Replacing the long-range repulsion in a 10-dot piece of the triangular lattice by a short-range lower bound

The dots, with one orbital each, lie on a triangular grid:

   1   2
 3   4   5   6
   7       8
 9  10

The 15 nearest-neighbour bonds are 1–2, 3–4–5–6, 9–10, 1–3, 1–4, 2–4, 2–5, 3–7, 4–7, 5–8, 6–8, 7–9 and 7–10. The Hamiltonian is H = −t Σ hᵢⱼ + U Σ nᵢ↑nᵢ↓ + Σ Vᵢⱼnᵢnⱼ, where hᵢⱼ = Σσ (c†ᵢσ cⱼσ + h.c.) hops along a bond. Here t = 1 and U = 6, so energies are in units of t. The last sum has each pair of dots once. At r spacings apart, Vᵢⱼ is 1.6/r rounded to 0.01.

E₀ is the lowest energy of this finite extended Hubbard model with four electrons. How much of the repulsion can a short-range model keep, while staying below it as an operator?

Bounds are rounded outwards (lower ones down, upper ones up), and the uniform repulsion W is rounded down. Errors come from the printed numbers.

Up to one-body terms the repulsion is ½Σᵢⱼ Vᵢⱼnᵢnⱼ, with Vᵢᵢ = U. Its rows for inequivalent dots are:
dot 1: 6.00, 1.60, 1.60, 1.60, 0.92, 0.60, 0.92, 0.60, 0.60, 0.60
dot 2: 1.60, 6.00, 0.92, 1.60, 1.60, 0.92, 0.80, 0.80, 0.53, 0.60
dot 4: 1.60, 1.60, 1.60, 6.00, 1.60, 0.80, 1.60, 0.92, 0.80, 0.92
dot 5: 0.92, 1.60, 0.80, 1.60, 6.00, 1.60, 0.92, 1.60, 0.60, 0.80
dot 6: 0.60, 0.92, 0.53, 0.80, 1.60, 6.00, 0.60, 1.60, 0.46, 0.60
dot 8: 0.60, 0.80, 0.60, 0.92, 1.60, 1.60, 0.80, 6.00, 0.60, 0.92

Put xᵢ = nᵢ − ρᵢ, with ρ = (0.39, 0.37, 0.37, 0.43, 0.38, 0.46, 0.38, 0.38, 0.46, 0.38) rounded from the symmetry-averaged density of H's numerical ground state, so that Σxᵢ = 0; all eigenvalues below are on such neutral vectors. If V − W is positive semidefinite on them, dropping ½x·(V − W)x can only lower the energy. This is Onsager's argument, and it leaves the repulsion W and a one-body potential. The simpler model's ground state, tried in the full H, also gives an upper bound. A uniform on-site W can be as large as V's least eigenvalue, 3.817, whose charge pattern is (0.40, −0.19, −0.19, −0.51, 0.48, −0.12, 0.48, −0.11, −0.12, −0.11). With W = 3.81, the dropped term's mean in H's numerical ground state is spread over V's eigenvectors as follows.

eigenvalue v | ⟨x²⟩ along it | ½(v − 3.81)⟨x²⟩
3.817 | 0.3651 | 0.001
4.027 | 0.3668 | 0.040
4.032 | 0.3402 | 0.038
4.285 | 0.3953 | 0.094
4.486 | 0.3774 | 0.128
4.781 | 0.3294 | 0.160
5.055 | 0.2503 | 0.156
6.870 | 0.1238 | 0.189
7.409 | 0.0893 | 0.161

A small semidefinite program then chooses, for each of two ranges, a W that is positive semidefinite on neutral vectors and makes that mean nearly least, and V − W ⪰ 0 is checked exactly after rounding. The table has one entry of each symmetry class where some W isn't 0.

dot or pair | V | W on-site | W up to one bond
1 | 6.00 | 3.60 | 5.05
2 | 6.00 | 4.13 | 4.72
4 | 6.00 | 3.83 | 4.81
5 | 6.00 | 3.74 | 4.80
6 | 6.00 | 4.38 | 5.10
8 | 6.00 | 4.17 | 4.96
1–2 | 1.60 | 0 | 0.61
1–4 | 1.60 | 0 | 0.59
2–4 | 1.60 | 0 | 0.52
2–5 | 1.60 | 0 | 0.49
4–5 | 1.60 | 0 | 0.51
5–6 | 1.60 | 0 | 0.66
5–8 | 1.60 | 0 | 0.62
6–8 | 1.60 | 0 | 0.78

Each interacting model's energy is certified by Cholesky factorization in every spin sector, in about 0.4 s. The best determinant found, which breaks spin symmetry with |n↑ − n↓| up to 0.43, gives −3.695, which is 0.431 above the last row's upper bound. Errors are measured from that bound, as shares of this correlation energy.

W | largest eigenvalue of V − W | dropped term's mean in H's state | Σ⟨nᵢ↑nᵢ↓⟩ in the simpler model | E₀ ≥ | E₀ ≤ | lower bound's error
none (Hartree) | 7.41 | 5.991 | 0.41 | −10.705 | −3.125 | 1526%
uniform on-site | 3.60 | 0.967 | 0.16 | −5.153 | −4.051 | 238%
on-site | 3.31 | 0.692 | 0.15 | −4.871 | −4.063 | 173%
up to one bond | 1.18 | 0.212 | 0.13 | −4.344 | −4.122 | 51%
all of V | 0.00 | 0.000 | 0.12 | −4.127 | −4.126 | –

Cutting V off in the fluctuations x, while keeping the one-body potential, isn't safe. Taking U alone or U and the bonds' Vᵢⱼ as W leaves least eigenvalues of −2.18 and −2.19 in V − W, and gives energies of about −2.262 and −3.987, both above E₀.